Adsorbed layer on the rectangular lattice, with V₁, V₂, V₃, V₄ and V₅

The infinite rectangular lattice consists of the integer points (x, y), with metric R² = x² + 2y². Each site has an occupation n = 0 or 1, and H = Σ V nᵢnⱼ, counting each pair once, with couplings labelled by symmetry class. The particles model adatoms on the hollow sites of an fcc(110) face, ignoring any lower symmetry of the substrate.

class | R² | example | pairs per site
1 | 1 | (0,0) to (1,0) | 1
2 | 2 | (0,0) to (0,1) | 1
3 | 3 | (0,0) to (1,1) | 2
4 | 4 | (0,0) to (2,0) | 1
5 | 6 | (0,0) to (2,1) | 2

Bound the least energy per site E₀ at each coverage θ from 0 to 1/2, for (V₁, V₂, V₃, V₄, V₅) = (20, 8, 13, 2, 9), (12, 2, 1, 3, 2), (8, 1, 1, 3, 1), (12, 1, −4, 7, 1), (12, 2, 1, 13, 8), (6, 3, 1, 2, 2), (10, 3, 1, 2, 1), (5, 3, 1, 1, 1) and (4, 3, 2, 1, 1).

With spatial averages θ = ⟨n⟩ and P = ⟨nᵢnⱼ⟩, the energy per site is E = V₁P₁ + V₂P₂ + 2V₃P₃ + V₄P₄ + 2V₅P₅. An inequality that holds in every state of a small cluster can be averaged over all the cluster's symmetry images. That makes it a linear constraint on these moments in any configuration, periodic or not. Below, a, b, c, … are the values on a cluster's sites, in order, and brackets give the classes of their pairs. Coexisting domains of two structures attain the chord between their points (θ, E). Kanamori's method proves a chord to be E₀ by writing E minus the chord as a sum of nonnegative terms.

For (20, 8, 13, 2, 9), E = 20P₁ + 8P₂ + 26P₃ + 2P₄ + 18P₅. A search of periodic cells suggests these structures, with moments (θ, P₁, P₂, P₃, P₄, P₅):
I: the empty lattice; (0, 0, 0, 0, 0, 0); E = 0
II: particles only where 2x + 3y ≡ 0 mod 6 (6-site cell); (1/6, 0, 0, 0, 0, 0); E = 0
III: particles only where 2x + y ≡ 0 mod 4 (4-site cell); (1/4, 0, 0, 0, 1/4, 0); E = 1/2
IV: particles only where x ≡ 0 mod 3 (3-site cell); (1/3, 0, 1/3, 0, 0, 0); E = 8/3
V: particles only where y ≡ 0 mod 2 (2-site cell); (1/2, 1/2, 0, 0, 1/2, 0); E = 11

Chord I–II is exact, as E = 20P₁ + 8P₂ + 26P₃ + 2P₄ + 18P₅ ≥ 0.
On the 6-site cluster a (0,0), b (1,0), c (2,0), d (0,1), e (1,1), f (2,1) [ab, bc, de, ef in class 1; ad, be, cf in 2; ae, bd, bf, ce in 3; ac, df in 4; af, cd in 5], the integer N = a+b+c+d+e+f has ⟨N⟩ = 6θ and ⟨N²⟩ = 6θ + 8P₁ + 6P₂ + 8P₃ + 4P₄ + 4P₅, so (N−1)(N−2) ≥ 0 gives L₁ = 1 − 6θ + 4P₁ + 3P₂ + 4P₃ + 2P₄ + 2P₅ ≥ 0.
Chord II–III is exact, as E − (6θ − 1) = L₁ + 16P₁ + 5P₂ + 22P₃ + 16P₅ ≥ 0.
On the parallelogram a (−1,0), b (0,0), c (0,1), d (1,1) [ab, cd in 1; bc in 2; ac, bd in 3; ad in 5], N = a+b+c+d has ⟨N⟩ = 4θ and ⟨N²⟩ = 4θ + 4P₁ + 2P₂ + 4P₃ + 2P₅, so (N−1)(N−2) ≥ 0 gives L₂ = 1 − 4θ + 2P₁ + P₂ + 2P₃ + P₅ ≥ 0.
Chord III–IV is exact, as E − (26θ − 6) = L₁ + 5L₂ + 6P₁ + 12P₃ + 11P₅ ≥ 0.
On (0,0), (2,0), (1,1) [ac, bc in 3; ab in 4], (a+b+c−1)(a+b+c−2) ≥ 0 gives L₃ = 1 − 3θ + 2P₃ + P₄ ≥ 0.
On (0,0), (1,0), (2,1) [ab in 1; bc in 3; ac in 5], (a+b+c−1)(a+b+c−2) ≥ 0 gives L₄ = 1 − 3θ + P₁ + P₃ + P₅ ≥ 0.
Chord IV–V is exact, as E − (50θ − 14) = 8L₂ + 2L₃ + 4L₄ + 2P₃ + 6P₅ ≥ 0.

So at chemical potential μ the ground state has θ = 1/6 for 0 < μ < 6, θ = 1/4 for 6 < μ < 26 and θ = 1/3 for 26 < μ < 50. A linear program at fixed θ also bounds E₀, starting from the range that the one-site moment leaves each term alone (Fréchet's inequalities). The table gives its bound at the θ of II, III, IV and V as larger clusters are admitted, and the worst gap there, relative to the 15/2 by which V beats a random arrangement with the same θ, which has E = 37/2.

θ | 1/6 | 1/4 | 1/3 | 1/2 | gap
each term alone (Fréchet) | 0 | 0 | 0 | 0 | 147%
plus L on ≤ 3 sites | 0 | 0 | 0 | 10 | 36%
plus L on ≤ 4 sites | 0 | 0 | 8/3 | 11 | 6.7%
plus L on ≤ 6 sites | 0 | 1/2 | 8/3 | 11 | 0

For (12, 2, 1, 3, 2), E = 12P₁ + 2P₂ + 2P₃ + 3P₄ + 4P₅. The candidates are:
I: θ = 0, E = 0
II: θ = 1/6, E = 0
VI: particles only where x − y ≡ 0 mod 4 (4-site cell); (1/4, 0, 0, 1/8, 0, 0); E = 1/4
IV: θ = 1/3, E = 2/3
VII: particles only where x + y ≡ 0 mod 2 (2-site cell); (1/2, 0, 0, 1/2, 1/2, 0); E = 5/2

Chord I–II is exact, as E = 12P₁ + 2P₂ + 2P₃ + 3P₄ + 4P₅ ≥ 0.
Chord II–VI is exact, as E − (3θ − 1/2) = (1/2)L₁ + 10P₁ + (1/2)P₂ + 2P₄ + 3P₅ ≥ 0.
On a (−1,0), b (0,0), c (1,0), d (0,1) [ab, bc in 1; bd in 2; ad, cd in 3; ac in 4], N = a+b+c−d has ⟨N⟩ = 2θ and ⟨N²⟩ = 4θ + 4P₁ − 2P₂ − 4P₃ + 2P₄, so N(N−1) ≥ 0 gives L₅ = θ + 2P₁ − P₂ − 2P₃ + P₄ ≥ 0.
Chord VI–IV is exact, as E − (5θ − 1) = L₁ + L₅ + 6P₁ + 2P₅ ≥ 0.
On a (0,0), b (1,0), c (2,0), d (0,1) [ab, bc in 1; ad in 2; bd in 3; ac in 4; cd in 5], N = a+b+c+d has ⟨N⟩ = 4θ and ⟨N²⟩ = 4θ + 4P₁ + 2P₂ + 2P₃ + 2P₄ + 2P₅, so (N−1)(N−2) ≥ 0 gives L₆ = 1 − 4θ + 2P₁ + P₂ + P₃ + P₄ + P₅ ≥ 0.
Chord IV–VII is exact, as E − (11θ − 3) = (1/2)L₄ + (1/2)L₅ + (5/2)L₆ + (11/2)P₁ + P₅ ≥ 0.
So θ = 1/6 for 0 < μ < 3, θ = 1/4 for 3 < μ < 5 and θ = 1/3 for 5 < μ < 11. At θ = 1/2 the linear program's bound, with Fréchet's inequalities always kept, drops from 5/2 to 2 without L₅ and 9/4 without L₆. No other single L matters there.

For (8, 1, 1, 3, 1), E = 8P₁ + P₂ + 2P₃ + 3P₄ + 2P₅. The candidates are:
I: θ = 0, E = 0
II: θ = 1/6, E = 0
IV: θ = 1/3, E = 1/3
VII: θ = 1/2, E = 5/2

Chord I–II is exact, as E = 8P₁ + P₂ + 2P₃ + 3P₄ + 2P₅ ≥ 0.
Chord II–IV is exact, as E − (2θ − 1/3) = (1/3)L₁ + (20/3)P₁ + (2/3)P₃ + (7/3)P₄ + (4/3)P₅ ≥ 0.
On (0,0), (1,0), (2,0) [ab, bc in 1; ac in 4], (a+b+c−1)(a+b+c−2) ≥ 0 gives L₇ = 1 − 3θ + 2P₁ + P₄ ≥ 0.
Chord IV–VII is exact, as E − (13θ − 4) = L₂ + 3L₇ + P₅ ≥ 0.
So θ = 1/6 for 0 < μ < 2 and θ = 1/3 for 2 < μ < 13. At θ = 1/2 the linear program's bound drops from 5/2 to 11/6 without L₇. No other single L matters there.

For (12, 1, −4, 7, 1), E = 12P₁ + P₂ − 8P₃ + 7P₄ + 2P₅. The candidates are:
I: θ = 0, E = 0
VI: θ = 1/4, E = −1
VIII: particles only where x − y ≡ 0 mod 3 (3-site cell); (1/3, 0, 0, 1/6, 0, 1/6); E = −1
VII: θ = 1/2, E = −1/2

Chord I–VI is exact, as E + 4θ = 4L₅ + 4P₁ + 5P₂ + 3P₄ + 2P₅ ≥ 0.
On the rectangle a (0,0), b (2,0), c (0,1), d (2,1) [ac, bd in 2; ab, cd in 4; ad, bc in 5], N = a+b+c+d has ⟨N⟩ = 4θ and ⟨N²⟩ = 4θ + 4P₂ + 4P₄ + 4P₅, so (N−1)(N−2) ≥ 0 gives L₈ = 1 − 4θ + 2P₂ + 2P₄ + 2P₅ ≥ 0.
Chord VI–VIII is exact, as E + 1 = 4L₅ + L₈ + 4P₁ + 3P₂ + P₄ ≥ 0.
Chord VIII–VII is exact, as E − (3θ − 2) = 4L₅ + L₇ + L₈ + 2P₁ + 3P₂ ≥ 0.
So θ = 1/4 for −4 < μ < 0 and θ = 1/3 for 0 < μ < 3. At θ = 1/2 the linear program's bound drops from −1/2 to −2/3 without L₇ and −1 without L₈. No other single L matters there.

For (12, 2, 1, 13, 8), E = 12P₁ + 2P₂ + 2P₃ + 13P₄ + 16P₅. The candidates are:
I: θ = 0, E = 0
II: θ = 1/6, E = 0
VI: θ = 1/4, E = 1/4
IV: θ = 1/3, E = 2/3
IX: particles only where x ≡ 0, 1 mod 4 (4-site cell); (1/2, 1/4, 1/2, 1/4, 0, 0); E = 9/2

Chord I–II is exact, as E = 12P₁ + 2P₂ + 2P₃ + 13P₄ + 16P₅ ≥ 0.
Chord II–VI is exact, as E − (3θ − 1/2) = (1/2)L₁ + 10P₁ + (1/2)P₂ + 12P₄ + 15P₅ ≥ 0.
Chord VI–IV is exact, as E − (5θ − 1) = L₁ + L₅ + 6P₁ + 10P₄ + 14P₅ ≥ 0.
On a (−2,0), b (−1,0), c (0,0), d (1,0), e (2,0), f (0,1), add these lines, whose means follow the arrows:
  −2(a + b + d + e) − 3(c + f) → −14θ
  2(ab + de) + bc + cd → 6P₁
  2cf → 2P₂
  bf + df → 2P₃
  2(ac + ce) + bd → 5P₄
  2(af + ef) → 4P₅
Over 2⁶ states the least sum is −4, so L₉ = 4 − 14θ + 6P₁ + 2P₂ + 2P₃ + 5P₄ + 4P₅ ≥ 0.
Chord IV–IX is exact, as E − (23θ − 7) = 3L₇ + L₉ + 5P₄ + 12P₅ ≥ 0.
So θ = 1/6 for 0 < μ < 3, θ = 1/4 for 3 < μ < 5 and θ = 1/3 for 5 < μ < 23.

For (6, 3, 1, 2, 2), E = 6P₁ + 3P₂ + 2P₃ + 2P₄ + 4P₅. The candidates are:
I: θ = 0, E = 0
II: θ = 1/6, E = 0
VI: θ = 1/4, E = 1/4
X: particles only where x + 3y ≡ 0, 2 mod 6 (6-site cell); (1/3, 0, 0, 1/6, 1/6, 0); E = 2/3
VII: θ = 1/2, E = 2

Chord I–II is exact, as E = 6P₁ + 3P₂ + 2P₃ + 2P₄ + 4P₅ ≥ 0.
Chord II–VI is exact, as E − (3θ − 1/2) = (1/2)L₁ + 4P₁ + (3/2)P₂ + P₄ + 3P₅ ≥ 0.
Chord VI–X is exact, as E − (5θ − 1) = (1/2)L₁ + (1/2)L₈ + 4P₁ + (1/2)P₂ + 2P₅ ≥ 0.
Chord X–VII is exact, as E − (8θ − 2) = L₂ + L₈ + 4P₁ + P₅ ≥ 0.
So θ = 1/6 for 0 < μ < 3, θ = 1/4 for 3 < μ < 5 and θ = 1/3 for 5 < μ < 8.

For (10, 3, 1, 2, 1), E = 10P₁ + 3P₂ + 2P₃ + 2P₄ + 2P₅. The candidates are:
I: θ = 0, E = 0
II: θ = 1/6, E = 0
VI: θ = 1/4, E = 1/4
VIII: θ = 1/3, E = 2/3
VII: θ = 1/2, E = 2

Chord I–II is exact, as E = 10P₁ + 3P₂ + 2P₃ + 2P₄ + 2P₅ ≥ 0.
Chord II–VI is exact, as E − (3θ − 1/2) = (1/2)L₁ + 8P₁ + (3/2)P₂ + P₄ + P₅ ≥ 0.
Chord VI–VIII is exact, as E − (5θ − 1) = (1/2)L₁ + (1/2)L₈ + 8P₁ + (1/2)P₂ ≥ 0.
Chord VIII–VII is exact, as E − (8θ − 2) = 2L₆ + 6P₁ + P₂ ≥ 0.
So θ = 1/6 for 0 < μ < 3, θ = 1/4 for 3 < μ < 5 and θ = 1/3 for 5 < μ < 8.

For (5, 3, 1, 1, 1), E = 5P₁ + 3P₂ + 2P₃ + P₄ + 2P₅. The candidates are:
I: θ = 0, E = 0
II: θ = 1/6, E = 0
X: θ = 1/3, E = 1/2
VII: θ = 1/2, E = 3/2

Chord I–II is exact, as E = 5P₁ + 3P₂ + 2P₃ + P₄ + 2P₅ ≥ 0.
Chord II–X is exact, as E − (3θ − 1/2) = (1/2)L₁ + 3P₁ + (3/2)P₂ + P₅ ≥ 0.
Chord X–VII is exact, as E − (6θ − 3/2) = L₂ + (1/2)L₈ + 3P₁ + P₂ ≥ 0.
So θ = 1/6 for 0 < μ < 3 and θ = 1/3 for 3 < μ < 6.

For (4, 3, 2, 1, 1), E = 4P₁ + 3P₂ + 4P₃ + P₄ + 2P₅. The candidates are:
I: θ = 0, E = 0
II: θ = 1/6, E = 0
III: θ = 1/4, E = 1/4
X: θ = 1/3, E = 5/6
VII: θ = 1/2, E = 5/2

Chord I–II is exact, as E = 4P₁ + 3P₂ + 4P₃ + P₄ + 2P₅ ≥ 0.
Chord II–III is exact, as E − (3θ − 1/2) = (1/2)L₁ + 2P₁ + (3/2)P₂ + 2P₃ + P₅ ≥ 0.
Chord III–X is exact, as E − (7θ − 3/2) = (1/2)L₁ + L₂ + (1/2)P₂ ≥ 0.
On the sites of L₁, N = a+b+c+d+e+f has ⟨N⟩ = 6θ and ⟨N²⟩ = 6θ + 8P₁ + 6P₂ + 8P₃ + 4P₄ + 4P₅, so (N−2)(N−3) ≥ 0 gives L₁₀ = 3 − 12θ + 4P₁ + 3P₂ + 4P₃ + 2P₄ + 2P₅ ≥ 0.
Chord X–VII is exact, as E − (10θ − 5/2) = L₂ + (1/2)L₁₀ + (1/2)P₂ ≥ 0.
So θ = 1/6 for 0 < μ < 3, θ = 1/4 for 3 < μ < 7 and θ = 1/3 for 7 < μ < 10. At θ = 1/2 the linear program's bound drops from 5/2 to 13/6 without L₁₀. No other single L matters there.

The searches whose results were kept took 0.2 s, with candidate clusters and inequalities already listed.